Lattice gas on the spinel cation lattice, with a hard core, V₃, V₄, ε_A and ε_B

The infinite spinel cation lattice has sites (1,1,−3), (3,−1,−1) of type A and (0,0,0), (2,2,0), (2,0,2), (0,2,2) of type B, repeated with periods (4,4,0), (4,0,4) and (0,4,4), with metric R² = x² + y² + z². Each site has an occupation n = 0 or 1, and H = Σ V nᵢnⱼ, counting each pair once, with couplings labelled by symmetry class. No two particles may form a pair of class 1 or 2. A particle also costs ε_A on type A and ε_B on type B.

class | R² | example | pairs per site
1 | 8 | (0,0,0) to (2,2,0), B–B | 2
2 | 11 | (−3,1,1) to (0,0,0), A–B | 4
3 | 12 | (−1,3,−1) to (−3,1,1), A–A | 2/3
4 | 24 | (0,0,0) to (4,−2,2), B–B | 4

Bound the least energy per site E₀ at each density θ from 0 to close packing, for (V₃, V₄, ε_A, ε_B) = (10, 7, 0, 3) and (3, 1, 1, 0).

With spatial averages θ = ⟨n⟩ and P = ⟨nᵢnⱼ⟩, the energy per site is E = (2/3)V₃P₃ + 4V₄P₄ + (1/3)ε_A θ_A + (2/3)ε_B θ_B. An inequality that holds in every state of a small cluster can be averaged over all the cluster's symmetry images. That makes it a linear constraint on these moments in any configuration, periodic or not. Below, a, b, c, … are the values on a cluster's sites, in order, and brackets give the classes of their pairs. Coexisting domains of two structures attain the chord between their points (θ, E). Kanamori's method proves a chord to be E₀ by writing E minus the chord as a sum of nonnegative terms. Overall θ = (θ_A + 2θ_B)/3.

For (10, 7, 0, 3), E = 2θ_B + (20/3)P₃ + 28P₄. A search of periodic cells suggests these structures, with moments (θ_A, θ_B, P₃, P₄):
I: the empty lattice; (0, 0, 0, 0); θ = 0, E = 0
II: particles only where x ≡ 1 mod 4 (6-site cell, space group F-43m); (1/2, 0, 0, 0); θ = 1/6, E = 0
III: particles only where x + y − z ≡ 3, 5, 12 mod 16 (12-site cell, space group R-3m); (1/2, 1/8, 3/8, 0); θ = 1/4, E = 11/4
IV: particles on type A and vacancies on type B; (1, 0, 1, 0); θ = 1/3, E = 20/3

Chord I–II is exact, as E = 2θ_B + (20/3)P₃ + 28P₄ ≥ 0.
On the 5-site cluster a (−2,−2,0), b (0,0,0), c (−3,1,1), d (0,2,2), e (−1,−1,3) [types BBABA; ab, ac, ae, bc, bd, be, cd, de excluded; ce in class 3; ad in 4], the integer N = a+b+c+d+e has ⟨N⟩ = 2θ_A + 3θ_B and ⟨N²⟩ = 2θ_A + 3θ_B + 2P₃ + 2P₄, so (N−1)(N−2) ≥ 0 gives L₁ = 1 − 2θ_A − 3θ_B + P₃ + P₄ ≥ 0.
On the 13-site cluster a (0,−2,−2), b (−2,0,−2), c (2,4,−2), d (3,−1,−1), e (−2,−2,0), f (0,0,0), g (2,2,0), k (4,4,0), l (1,−3,1), m (4,−2,2), o (2,0,2), p (2,−2,4), r (4,0,4) [types BBBABBBBABBBB], add these lines, whose means follow the arrows:
  −2d − 3l → −5θ_A
  b + r − 2g − 3(a + f + m + o) → −12θ_B
  3dl → 3P₃
  3(ao + fm) + 2(ag + gm) − (bg + gr) → 8P₄
  2gl − (bd + dr) → 0, in a further class 5, with R² = 27
  3am − (bc + ep + kr) → 0, in a further class 6′, with R² = 32
Over 143 allowed states the least sum is −3, so L₂ = 3 − 5θ_A − 12θ_B + 3P₃ + 8P₄ ≥ 0.
Chord II–III is not proved: E − (33θ − 53/9) = (32/9)L₁ + (7/9)L₂ + (7/9)P₃ + (164/9)P₄ ≥ 0 falls 7/18 short, at moments (1/3, 1/9, 0, 0) for which no structure was found.
On a (0,−2,−2), b (3,−1,−1), c (0,0,0), d (2,2,0), e (2,0,2) [types BABBB; ab, ac, bc, bd, be, cd, ce, de excluded; ad, ae in 4], N = a+b+c+d+e has ⟨N⟩ = θ_A + 4θ_B and ⟨N²⟩ = θ_A + 4θ_B + 4P₄, so (N−1)(N−2) ≥ 0 gives L₃ = 1 − θ_A − 4θ_B + 2P₄ ≥ 0.
Chord III–IV is exact, as E − (47θ − 9) = (20/3)L₁ + (7/3)L₃ + (50/3)P₄ ≥ 0.
On (0,0,0), (4,−2,2) [types BB; in class 4], L₄ = ⟨a(1−b)⟩ = θ_B − P₄ ≥ 0.
Also 1/3 − θ = (1/3)L₃ + (2/3)L₄, so IV is close-packed.

A linear program at fixed θ also bounds E₀, starting from the range that the one-site moments leave each term alone (Fréchet's inequalities). The table gives its bound at the θ of II, III and IV as larger clusters are admitted, and the worst gap there, relative to |E| = 20/3 of IV.

θ | 1/6 | 1/4 | 1/3 | gap
each term alone (Fréchet) | 0 | 1/4 | 1/2 | 93%
plus L on ≤ 5 sites | 0 | 11/4 | 20/3 | 0
plus L on ≤ 13 sites | 0 | 11/4 | 20/3 | 0

For (3, 1, 1, 0), E = (1/3)θ_A + 2P₃ + 4P₄. The candidates are:
I: θ = 0, E = 0
V: particles only where x + y − z ≡ 4 mod 8 (6-site cell, space group R-3m); (0, 1/4, 0, 0); θ = 1/6, E = 0
III: θ = 1/4, E = 11/12
IV: θ = 1/3, E = 7/3

Chord I–V is exact, as E = (1/3)θ_A + 2P₃ + 4P₄ ≥ 0.
On a (1,1,−3), b (0,−2,−2), c (−2,0,−2), d (4,2,−2), e (2,4,−2), f (3,−1,−1), g (−2,−2,0), k (0,0,0), l (2,2,0), m (4,4,0), o (1,−3,1), p (5,1,1), r (4,−2,2), s (2,0,2), t (2,−2,4), u (4,0,4) [types ABBBBABBBBAABBBB], add:
  −(a + o + p) − 2f → −5θ_A
  −2(b + d + k + l + r + s) → −12θ_B
  af + fo + fp → 3P₃
  bl + bs + dk + ds + kr + lr → 6P₄
  bd + br + dr − (ce + gt + mu) → 0, in class 6′
Over 261 allowed states the least sum is −3, so L₅ = 3 − 5θ_A − 12θ_B + 3P₃ + 6P₄ ≥ 0.
Chord V–III is not proved: E − (11θ − 52/27) = (10/27)L₁ + (14/27)L₅ + (2/27)P₃ + (14/27)P₄ ≥ 0 falls 5/54 short, at moments (1/3, 1/9, 0, 0) for which no structure was found.
On a (2,−4,−2), b (0,−2,−2), c (6,0,−2), d (3,−1,−1), e (4,−4,0), f (0,0,0), g (2,2,0), k (1,−3,1), l (4,−2,2), m (2,0,2) [types BBBABBBABB], add:
  −3(d + k) → −6θ_A
  c − 2(b + l) − 3(f + m) → −9θ_B
  3dk → 3P₃
  2(bm + fl) − (ce + cg) → 2P₄
  bl − ac → 0, in class 6′
Over 58 allowed states the least sum is −3, so L₆ = 3 − 6θ_A − 9θ_B + 3P₃ + 2P₄ ≥ 0.
Chord III–IV is exact, as E − (17θ − 10/3) = (4/3)L₃ + (2/3)L₆ ≥ 0.
At θ = 1/3 the linear program's bound, with Fréchet's inequalities always kept, drops from 7/3 to 2 without L₆. No other single L matters there.

The searches whose results were kept took 0.8 s, with candidate clusters and inequalities already listed.